Borromean windows of AABB and its parts, in Gaussian wells

Particles move in the three-dimensional continuum at zero total momentum, with H = Σkᵢpᵢ² + gΣxᵢⱼ v(rᵢⱼ), p = −i∇ and v(r) = −exp(−r²). Here k = ħ²/2m is 1 for A and 1/2 for B, and x is 0 for AA, 1 for AB and 0.53 for BB. Like particles are bosons. For AAB, ABB and AABB, numbered as written, bound the critical g above which H has negative spectrum. Which can be bound while none of their parts is?

Bounds are rounded outwards (lower ones down, upper ones up), which can only narrow a proved window. The table's ratios come from the printed bounds, and are also rounded outwards.

Counting nodes at zero energy shows that p² + gv first binds at g₀ ∈ [2.684, 2.6841]. So a pair binds at g₀(kᵢ + kⱼ)/x, which is in [4.026, 4.027] for AB and [5.064, 5.065] for BB.
If the kinetic energy T is at least Σaᵢⱼpᵢⱼ², with each pᵢⱼ conjugate to rᵢⱼ, then H ≥ 0 for g ≤ g₀ min(a/x). The naive shares (kᵢ + kⱼ)/(number of bodies − 1) drop each pair's overall motion, and Hall and Post's (kᵢ + kⱼ)(mᵢ + mⱼ)/Σm do not. Better still, take a simplex with squared edges Dᵢⱼ, put (Dⱼₗ − Dᵢₗ)/2Dᵢⱼ of each spectator's pₗ into pᵢⱼ, match T whenever pᵢ = −pⱼ and the rest vanish, and tune D until a is nearly proportional to x. Shares and their equations are exact rationals, used unrounded, and decimals of a/x are rounded down. In the other direction, a trial state has negative energy above g = ⟨T⟩/⟨−Σxv⟩.

AAB. For AB, the naive a/x = 3/4 gives 2.013, and Hall and Post's 9/8 gives 3.019. Edges D₁₂ = 43 and D₁₃ = 26 give p₁₂ = (p₁ − p₂)/2 and p₁₃ = (p₁ − p₃)/2 − (17/52)p₂. Matching needs
a₁₂ + 1.3676 a₁₃ ≈ 2
(1/4) a₁₂ + 1.0300 a₁₃ ≈ 1.5
so T ≈ 0.01236 p₁₂² + 1.453 (p₁₃² + p₂₃²). Now a/x ≥ 1.453, and nothing binds up to 3.899. A Gaussian with ⟨r²⟩ ≈ (4.97, 3.00) has ⟨T⟩ ≤ 2.186 and ⟨Σxv⟩ ≤ −0.3849, so its energy is negative from g = 5.680.

ABB. For AB and BB, the naive a/x = (3/4, 0.9433) gives 2.013, and Hall and Post's (9/10, 1.509) gives 2.415. Edges D₁₂ = 12 and D₂₃ = 11 give p₁₂ = (p₁ − p₂)/2 − (1/24)p₃ and p₂₃ = (p₂ − p₃)/2. Matching needs
(745/576) a₁₂ + (1/4) a₂₃ = 3/2
(121/288) a₁₂ + a₂₃ = 1
so T = (1440/1369) (p₁₂² + p₁₃²) + (764/1369) p₂₃². Now a/x ≥ (1.051, 1.052), and nothing binds up to 2.820. A Gaussian with ⟨r²⟩ ≈ (3.05, 2.83) has ⟨T⟩ ≤ 1.996 and ⟨Σxv⟩ ≤ −0.4865, so its energy is negative from g = 4.103.

AABB. For AB and BB, the naive a/x = (1/2, 0.6289) gives 1.342, and Hall and Post's (3/4, 1.257) gives 2.013. Edges D₁₂ = 101, D₁₃ = 69 and D₃₄ = 51 give p₁₂ = (p₁ − p₂)/2, p₁₃ = (p₁ − p₃)/2 − (16/69)p₂ − (3/23)p₄ and p₃₄ = (p₃ − p₄)/2. Matching needs
a₁₂ + 2.1426 a₁₃ ≈ 2
(1/4) a₁₂ + 1.4796 a₁₃ + (1/4) a₃₄ ≈ 1.5
0.5463 a₁₃ + a₃₄ ≈ 1
so T ≈ 0.009690 p₁₂² + 0.9289 (p₁₃² + p₁₄² + p₂₃² + p₂₄²) + 0.4925 p₃₄². Now a/x ≥ (0.9289, 0.9292), and nothing binds up to 2.493. A Gaussian with ⟨r²⟩ ≈ (4.55, 3.13, 2.38) has ⟨T⟩ ≤ 3.145 and ⟨Σxv⟩ ≤ −0.8656, so its energy is negative from g = 3.634.

Sums of correlated Gaussians (their number and time in brackets) give upper bounds. A cluster also has negative spectrum once any part of it does, which gives the better upper bound 4.027 for AAB (from AB). The last column is the critical g relative to the g at which one of the cluster's pairs first binds, so it is at most 1.
cluster | critical g ≥ | ≤, small basis | ≤, large basis | ratio
AAB | 3.899 | 4.036 (8, 0.2 s) | 4.028 (32, 1.1 s) | [0.968, 1.000]
ABB | 2.820 | 3.373 (8, 0.2 s) | 3.358 (32, 1.1 s) | [0.700, 0.835]
AABB | 2.493 | 3.067 (10, 0.3 s) | 3.059 (48, 9.2 s) | [0.619, 0.760]
For AAB no window below the pair's 4.026 is proved. ABB is bound with no bound part for 3.358 < g ≤ 4.026. AABB has negative spectrum before any pair does, but ABB is only excluded up to 2.820, so which of them binds first is undecided.